The one-dimensional soft-Coulomb model of [H–Be–H]²⁺

Four electrons on a continuous line repel by w(r) = 1/√(r² + 1), in atomic units. Fixed nuclei of charges 1, 4 and 1 at x = −3, 0 and 3 attract each with v(x) = −1/√((x + 3)² + 1) − 4/√(x² + 1) − 1/√((x − 3)² + 1). E is the lowest singlet, and E′ the lowest triplet. Nuclear repulsion is not included.

Bounds, including those on v and orbital energies, are rounded outwards (lower ones down, upper ones up). Gaps come from the printed numbers.

Cutting the line at ±10 with Neumann conditions can only lower E, and v ≥ −0.617 outside. With one, two, three or four electrons out there, their repulsion dropped and the rest bounded as below, the energy is at least −8.622 − 0.617 = −9.239, −6.939 − 2 × 0.617 = −8.173, −3.867 − 3 × 0.617 = −5.718 or −4 × 0.617 = −2.468. So a lower bound for |x| < 10 holds on the whole line, up to −9.239.

At the nuclei, v(0) = −1/√10 − 4 − 1/√10 = −4.632 and v(3) = −1/√37 − 4/√10 − 1 = −2.429. Inside the cuts, orbitals 1 to 6 have energies of at least −3.867, −2.759, −2.256, −1.892, −1.486, −1.151. Dropping w gives E ≥ −2 × 3.867 − 2 × 2.759 = −13.252.

A preliminary trial state gives E ≤ −9.85. Bazley's inequality w ≥ P[P(w + c)⁻¹P]⁻¹P − c holds for any projection P and shift c > 0. If P keeps the orbital products with energy under the cutoff −9.85 + 6c, all others stay at or above −9.85, and a finite matrix gives the bound. Projected singly, the pairs in the orbitals (1,1,2,2), even or odd under exchange, would trade means for harmonic means:
pair | number | ⟨w⟩ | 1/⟨1/(w + 0.1)⟩ − 0.1
(1,1) even | 1 | 0.808 | 0.768
(1,2) odd | 3 | 0.630 − 0.085 ≈ 0.545 | 0.502
(1,2) even | 1 | 0.630 + 0.085 ≈ 0.715 | 0.648
(2,2) even | 1 | 0.592 | 0.493
First order is about −13.252 + 0.808 + 3 × 0.545 + 0.715 + 0.592 ≈ −9.502. The cutoff −9.25 keeps 101 singlets and gives −9.872. The best trial state's main configurations in the first eight orbitals have these uncertified weights.
orbitals | energy | in that matrix's lowest state | in the best trial state
(1,1,2,2) | −2 × 3.867 − 2 × 2.759 = −13.252 | 0.5398 | 0.5367
(1,1,2,4) | −2 × 3.867 − 2.759 − 1.892 = −12.385 | 0.3110 | 0.3121
(1,1,3,3) | −2 × 3.867 − 2 × 2.256 = −12.246 | 0.0951 | 0.0943
(1,1,4,4) | −2 × 3.867 − 2 × 1.892 = −11.518 | 0.0234 | 0.0241
(1,2,2,3) | −3.867 − 2 × 2.759 − 2.256 = −11.641 | 0.0128 | 0.0139
(1,1,3,5) | −2 × 3.867 − 2.256 − 1.486 = −11.476 | 0.0105 | 0.0106
(1,1,2,6) | −2 × 3.867 − 2.759 − 1.151 = −11.644 | 0.0032 | 0.0030
all others | – | 0.0042 | 0.0053

Rayleigh–Ritz with walls at ±10 gives upper bounds, and gaps are relative to w's effect, 3.39.
c | cutoff | Neumann states | lower | upper | gap | time
0.1 | −9.25 | 101 | −9.872 | −9.857 | 0.44% | 70 ms
0.3 | −8.05 | 270 | −9.8639 | −9.8585 | 0.16% | 0.12 s
0.7 | −5.65 | 1250 | −9.8603 | −9.8591 | 0.035% | 0.85 s
So −9.8603 ≤ E ≤ −9.8591. Removing electrons in turn (the least spin is lowest, by Lieb–Mattis) leaves [H–Be–H]³⁺ in [−8.62011, −8.61933], costing 1.23899 to 1.24097, then [H–Be–H]⁴⁺ in [−6.93857, −6.93855], costing 1.68076 to 1.68156, then [H–Be–H]⁵⁺ in [−3.86628, −3.86627], costing 3.07227 to 3.07230.

The same method encloses the other state.
state | bound without w (inside the cuts) | main orbitals and weight | lower | upper | minus E
lowest triplet | −12.749 | (1,1,2,3), 67% | −9.7737 | −9.7712 | [0.0854, 0.0891]

Moving the three nuclei gives:
spacings | nuclear repulsion | that plus E | E′ − E
2, 2 | 8w(2) + w(4) = 3.8202 | [−7.0341, −7.0313] | [0.2715, 0.2771]
2.5, 2.5 | 8w(2.5) + w(5) = 3.1672 | [−7.1428, −7.1403] | [0.1591, 0.1642]
3, 3 | 8w(3) + w(6) = 2.69422 | [−7.1661, −7.1648] | [0.0854, 0.0891]
3.5, 3.5 | 8w(3.5) + w(7) = 2.3392 | [−7.1622, −7.1566] | [0.0409, 0.0518]
4.5, 4.5 | 8w(4.5) + w(9) = 1.8459 | [−7.1155, −7.1099] | [0.0080, 0.0194]
So along this path the total has a local minimum between (2.5, 2.5) and (3.5, 3.5).